Rydberg blockade on a 16-site patch of the square lattice, at detuning Δ = −1

16 atoms sit on a square grid of spacing 1 (dots are empty):
  1  2  3  .
  .  4  5  6
  7  8  9 10
  . 11 12 13
 14 15 16  .
A radius of 2.1 blockades 54 pairs. No such pair may be doubly excited. In units of half the Rabi frequency, H = −Σ σˣᵢ − Δk on the allowed configurations, where k counts excited atoms and Δ = −1. Bound the lowest energy E₀.

Bounds, including those on Hψ/ψ, ⟨k⟩ and the cliques' levels, are rounded outwards (lower ones down, upper ones up). Widths come from the printed bounds.

Keeping the blockade only inside the cliques {1,2,3,4}, {5,8,9,10,12}, {6,13}, {7}, {11,14,15,16} enlarges the space, which can only lower the energy. Each clique is then a superatom whose drive grows as √size, with lowest level −(−1 + √(1 + 4×5))/2 > −1.792, −(−1 + √(1 + 4×4))/2 > −1.562, −(−1 + √(1 + 4×2))/2 = −1 and −(−1 + √(1 + 4×1))/2 > −0.619, so E₀ ≥ −1.792 − 2×1.562 − 1 − 0.619 = −6.535.

Off-diagonal elements are ≤ 0, so E₀ ≥ min Hψ/ψ for any ψ > 0 (Barta). The N(k) configurations with k excitations leave at most F(k) atoms free to be excited. Take ψ = 0.39ᵏ. Then Hψ/ψ (last column) is lowest for an excited set that leaves the most free:
k | N | such a set | its free atoms | F | −k/0.39 + k − 0.39F ≥
0 | 1 | {} | {1…16} | 16 | −6.24
1 | 16 | {1} | {5,6,8…16} | 11 | −5.86
2 | 66 | {1,14} | {5,6,8,9,10,12,13} | 7 | −5.86
3 | 79 | {2,6,7} | {12,15,16} | 3 | −5.87
4 | 18 | {1,5,13,14} | {} | 0 | −6.26
So this ψ gives E₀ ≥ −6.26. From above, ψ = 0.35ᵏ weights the rows by N×0.1225ᵏ ≈ 1, 1.96, 0.990, 0.145, 0.00405. The unrounded weights give ⟨k⟩ ≥ 1.0714, so E₀ ≤ −(−1 + 2/0.35)⟨k⟩ ≤ −5.05.

Now let ψ be any function of k. Barta gives E₀ ≥ −5.93 if every ratio r(k) = ψ(k+1)/ψ(k) has F(k)r(k) ≤ 5.93 + k − k/r(k−1). Rounding each down:
  r(0) = 5.93/16 → 0.3706
  r(1) = (5.93 + 1 − 1/0.3706)/11 → 0.3846
  r(2) = (5.93 + 2 − 2/0.3846)/7 → 0.3899
  r(3) = (5.93 + 3 − 3/0.3899)/3 → 0.4119
and finally 5.93 + 4 − 4/0.4119 ≈ 0.22 ≥ 0. This is a tridiagonal eigenproblem with squared off-diagonals (k+1)F(k) = 16, 22, 21, 12. Rayleigh's upper bound replaces F(k) by its mean (k+1)N(k+1)/N(k), giving 16, 2²×66/16 ≈ 16.5, 3²×79/66 ≈ 10.8, 4²×18/79 ≈ 3.65.

Or each excited atom brings its own factor:
atoms | neighbours | factor | true occupation ≈
1, 14 | 1: {2,3,4,7} | 0.41 | 0.10
2, 15 | 2: {1,3,4,5,8} | 0.41 | 0.09
3, 16 | 3: {1,2,4,5,6,9} | 0.41 | 0.07
6, 13 | 6: {3,4,5,9,10,13} | 0.41 | 0.08
7 | 7: {1,4,8,9,11,14} | 0.41 | 0.09
10 | 10: {5,6,8,9,12,13} | 0.37 | 0.08
5, 12 | 5: {2,3,4,6,8,9,10,12} | 0.37 | 0.05
4, 11 | 4: {1,2,3,5…9,11} | 0.26 | 0.03
8 | 8: {2,4,5,7,9,10,11,12,15} | 0.37 | 0.04
9 | 9: {3…8,10,11,12,13,16} | 0.24 | 0.02
Of the 180 configurations, none is worse than the first of these three:
  {2,9,15} excited, none free: 3 − 2/0.41 − 1/0.24 ≥ −6.045
  {2,9,14} excited, none free: 3 − 2/0.41 − 1/0.24 ≥ −6.045
  {1,9,14} excited, none free: 3 − 2/0.41 − 1/0.24 ≥ −6.045
So E₀ ≥ −6.045, against −6.26 with one factor.

Barta's and Rayleigh's bounds, each optimized separately, with parameters counted after symmetry and widths relative to the 5.1367 that driving provably gains:
  ψ(k), from the two tridiagonal eigenvalues (4 parameters): [−5.9264, −5.0692], 17%
  a factor per excited atom (10 parameters): [−5.9624, −5.1232], 16%
  × a function of k (13 parameters): [−5.3503, −5.1299], 4.3%
  × a factor per free atom (23 parameters): [−5.1669, −5.1364], 0.59%
  × pair factors at distance 2 in the blockade graph (46 parameters): [−5.1459, −5.1366], 0.18%
  eigenvector (all 180 configurations): [−5.1368, −5.1367]

Elsewhere ψ(k) gives [−3.22, −2.97] at Δ = −4, [−7.56, −6.29] at Δ = 0, [−12.34, −10.32] at Δ = 2 and [−80.60, −80.18] at Δ = 20. For large Δ the ends approach −4Δ − 12/Δ and −4Δ − 3.65/Δ.